20 bosons in a tilted double well with attraction: bounds from sums of squares

20 bosons share two modes, with hopping 7.5, energy offset 2 and on-site interaction U = −1. S_z is half the population difference, and a constant is dropped. On the 21 states of S = 10, with [S_x, S_y] = iS_z,
H = −S_z² − 15 S_x + 2 S_z.
Bound the lowest eigenvalue E.

Bounds are rounded outwards (lower ones down, upper ones up). Gaps and percentages come from the printed numbers, unless stated otherwise.

A coherent state along the unit vector n has ⟨S_x²⟩ = 95 n_x² + 5, so ⟨H⟩ = −95 n_z² − 150 n_x + 20 n_z − 5. At n = (0.69, 0, −√0.5239), E ≤ −172.746. At the unrounded minimum the curvatures of ⟨H⟩/S are 12.733 and 21.761, so harmonic fluctuations would lower its −172.7467 by (√21.761 − √12.733)²/4, to −173.0473 (uncertified). With m the projection on the unrounded best n, the states m = 9 and 8 lie 17.2 and 33.9 above m = 10, and |⟨10|H|8⟩| ≈ 3.27. Mixing m ≥ 8 gives E ≤ −173.0649, m ≥ 6 gives E ≤ −173.0933, m ≥ 2 gives E ≤ −173.0983 and m ≥ −6 gives E ≤ −173.0985.

Berezin–Lieb. H is an integral over coherent-state projectors, which resolve the identity, of a function found by S_x → 11 n_x and S_x² → 11·11.5 n_x² − 5.5. So E is at least that function's minimum on the sphere. The function is −126.5 n_z² − 165 n_x + 22 n_z + 5.5. Adding 140.162 (n² − 1) and completing squares, E ≥ 5.5 − 140.162 − 82.5²/140.162 − 11²/13.662 ≥ −192.079.

Real squares. Adding 1.124 times the Casimir S_x² + S_y² + S_z² = 110 gives H + 123.64 = 1.124 S_x² + 1.124 S_y² + 0.124 S_z² − 15 S_x + 2 S_z. Completing each square, E ≥ −123.64 − 7.5²/1.124 − 1²/0.124 ≥ −181.750. Equality would need the sharp values S_x ≈ 6.67, S_y = 0 and S_z ≈ −8.06, against ΔS_x ΔS_y ≥ |⟨S_z⟩|/2 ≈ 4.03.

Complex squares are positive too, and bring in the commutators:
A = 1.0677 S_x − 1.037 iS_y − 7.468, A†A = 1.13998329 S_x² + 1.075369 S_y² − 15.9471672 S_x + 1.1072049 S_z + 55.771024,
B = 0.0677 S_z − 0.064 iS_y + 0.4815, B†B = 0.004096 S_y² + 0.00458329 S_z² − 0.0043328 S_x + 0.0651951 S_z + 0.23184225.
With 1.0677 times the Casimir,
H + 117.447 = 1.0677 S_x² + 1.0677 S_y² + 0.0677 S_z² − 15 S_x + 2 S_z = A†A/1.0677 + B†B/0.0677 + r S_y² − 7.468²/1.0677 − 0.4815²/0.0677,
where r = 1.0677 − 1.037²/1.0677 − 0.064²/0.0677 ≈ 1.5×10⁻⁵ > 0. So E ≥ −117.447 − 7.468²/1.0677 − 0.4815²/0.0677 ≥ −173.1063.

Diagonalization gives E ≤ −173.098506, which is about 0.352 below the best coherent state's −172.7467. Gaps are shares of that 0.352. The ground state's unrounded moments give ⟨A†A/1.0677⟩ ≈ 0.0013, ⟨B†B/0.0677⟩ ≈ 0.0064 and ⟨r S_y²⟩ ≈ 5.6×10⁻⁵. The harmonic estimate is too high by 15%. The best sums of squares of polynomials of degree d in the spin give these bounds, beside the (uncertified) moments of their dual solutions. Each row has its own certificate, which isn't printed, so d = 1 can beat the rounded squares above.
d | operators | E ≥ | gap | ⟨S_x²⟩ | ⟨S_y²⟩ | ⟨S_z²⟩ | ⟨S_x⟩ | ⟨S_z⟩ | time
1 | 4 | −173.106210 | 2.2% | 52.37 | 3.67 | 53.96 | 6.99 | −7.12 | 20 ms
2 | 9 | −173.098555 | 0.014% | 52.29 | 3.69 | 54.02 | 6.99 | −7.11 | 60 ms
3 | 16 | −173.098507 | 0.00028% | 52.29 | 3.69 | 54.02 | 6.99 | −7.11 | 0.1 s
exact | – | −173.098507 | – | 52.29 | 3.69 | 54.02 | 6.99 | −7.11 | –

For other spins, with the linear terms multiplied by S/10, the energy, that scale and each method's gap are below. The row S = 10 uses the figures above, and the others unrounded ones.
S | E ≤ | scale | Berezin–Lieb | real squares | d = 1 | d = 2
5/2 | −11.498 | 0.195 | 2759% | 997% | 332% | ≤0.01%
5 | −44.048 | 0.242 | 4103% | 1729% | 6.0% | 0.16%
10 | −173.098 | 0.352 | 5392% | 2458% | 2.2% | 0.014%
20 | −686.940 | 0.609 | 6083% | 2882% | 1.2% | ≤0.01%
40 | −2737.434 | 1.14 | 6429% | 3106% | 0.60% | ≤0.01%